Is there a gap in a four-state chain with the moves 11 ↔ 32, 22 ↔ 33 and 30 ↔ 31?

Each site of an infinite chain has the states |0⟩, |1⟩, |2⟩, |3⟩, and H = Σhᵢ, where hᵢ acts on 2 consecutive sites as 2P₁ + 2P₂ + 3P₃ + P₄, with orthogonal projectors on
P₁: |11⟩ − |32⟩
P₂: 2|22⟩ − |33⟩
P₃: 3|30⟩ + 2|31⟩
P₄: |23⟩
Bound Δ, the infimum of the positive spectrum over all finite defects and domain walls between zero-energy states.

All bounds are rounded outwards (lower ones down, upper ones up). The percentage width comes from the printed bounds.

Up to period 3, the repeating patterns on which no term acts are 0, 01, 02, 12, 001, 002, 012 and 021.

Upper bounds. H maps a finite defect in such patterns only to other shapes and positions of it, and any positive level among these is at least Δ. A search of thousands of defects for low levels gave these examples:
- …000 2111 000…, …000 2321 000… and …000 2132 000… form a closed class, which stays in place. On it H = [[2,−1,−1], [−1,2,0], [−1,0,1]]. Here the lowest level is at most 0.1981, a root of x³ − 5x² + 6x − 1.
- …000 1111 000…, …000 3211 000…, …000 1321 000…, …000 1132 000… and …000 3232 000… form a closed class, which stays in place. On it H = [[3,−1,−1,−1,0], [−1,2,0,0,−1], [−1,0,1,0,0], [−1,0,0,2,−1], [0,−1,0,−1,3]]. Here the lowest level is at most 0.1339, a root of x³ − 8x² + 16x − 2.
- …000 222 000… belongs to a closed class of 12 shapes, which stays in place. Here the lowest level is at most 0.0386041.

On 3 sites, h₁+h₂ splits the strings on which it acts into connected classes:
011 032 (and 3 more with this spectrum): [[1,−1], [−1,1]], eigenvalues 0, 2
023 (and 1 more with this spectrum): 1
030 031 (and 4 more with this spectrum): [[27,18], [18,12]]/13, eigenvalues 0, 3
111 132 321: [[2,−1,−1], [−1,1,0], [−1,0,1]], eigenvalues 0, 1, 3
112 223 322 333: [[5,0,−5,0], [0,13,0,−4], [−5,0,13,−4], [0,−4,−4,4]]/5, characteristic polynomial 25x⁴ − 175x³ + 366x² − 208x + 16, eigenvalues 0.0908, 0.750, 2.78, 3.38
113 323 (and 1 more with this spectrum): [[1,−1], [−1,2]], characteristic polynomial x² − 3x + 1, eigenvalues (3 − √5)/2, (3 + √5)/2
220 221 330 331: [[104,0,−52,0], [0,104,0,−52], [−52,0,161,90], [0,−52,90,86]]/65, characteristic polynomial x(x − 2)(5x² − 25x + 24), eigenvalues 0, (25 − √145)/10, 2, (25 + √145)/10
222 233 301 311 332: [[208,−52,0,0,−52], [−52,91,0,0,0], [0,0,135,90,0], [0,0,90,125,−65], [−52,0,0,−65,91]]/65, characteristic polynomial 325x⁵ − 3250x⁴ + 11283x³ − 15868x² + 7978x − 432, eigenvalues 0.0613, 1.03, 1.57, 3.43, …
230 231: [[40,18], [18,25]]/13, eigenvalues 1, 4

Lower bounds. Let εₘ be the least nonzero level of m consecutive terms with open ends. Terms more than 1 apart commute, so their products are ≥ 0, and ‖h‖ ≤ 3. Squaring the block and adding its translates, as Knabe did, then gives Δ ≥ (mεₘ − 3)/(m − 1), which no length below makes positive. More flexibly, a semidefinite program makes Σᵢⱼhᵢhⱼ/(m − |i − j|) − γΣhᵢ/m + Y⊗1 − 1⊗Y ≥ 0 on the block, where Y acts on the excited states of m − 1 terms, within each class of strings that they connect. Over all translates Y cancels and only distant products are missing, so H² ≥ γH and Δ ≥ γ.
m | largest matrix | εₘ ≥ | in the class of | unknowns in Y | γ | seconds
2 | 5 | 0.0613 | 222 | 4 | fails (≈ −1.6) | 0.02
3 | 12 | 0.0386 | 2220 | 54 | fails (≈ −0.35) | 0.05
4 | 26 | 0.0386 | 02220 | 471 | 0.0311 | 0.8
5 | 65 | 0.0386 | 002220 | 3653 | 0.0386040 | 8

What mattered at m = 4. Each version of that inequality is limited by a worst block state (uncertified), whose products at distance 0, 1, … add up to about the best γ, in units of its energy. With Y = 0 it has 16, 48, 34, 2% of its energy on successive terms (averaged over degenerate states), whereas Y forces equal shares.
version | % of its energy in the leading parts of h | products by distance | γ
Y = 0 | P₂: 79, P₁: 12, P₄: 7, P₃: 2 | 1.945, −2.565, 0.048, ≈0 | none
no products beyond distance 1 | P₁: 50, P₄: 50 | 1.501, −1.885 | none
full | P₂: 47, P₄: 32, P₁: 19, P₃: 2 | 1.6979, −1.7917, 0.1209, 0.0040 | 0.0311

So 0.0386040 ≤ Δ ≤ 0.0386041, a width of under 0.001% of the upper bound.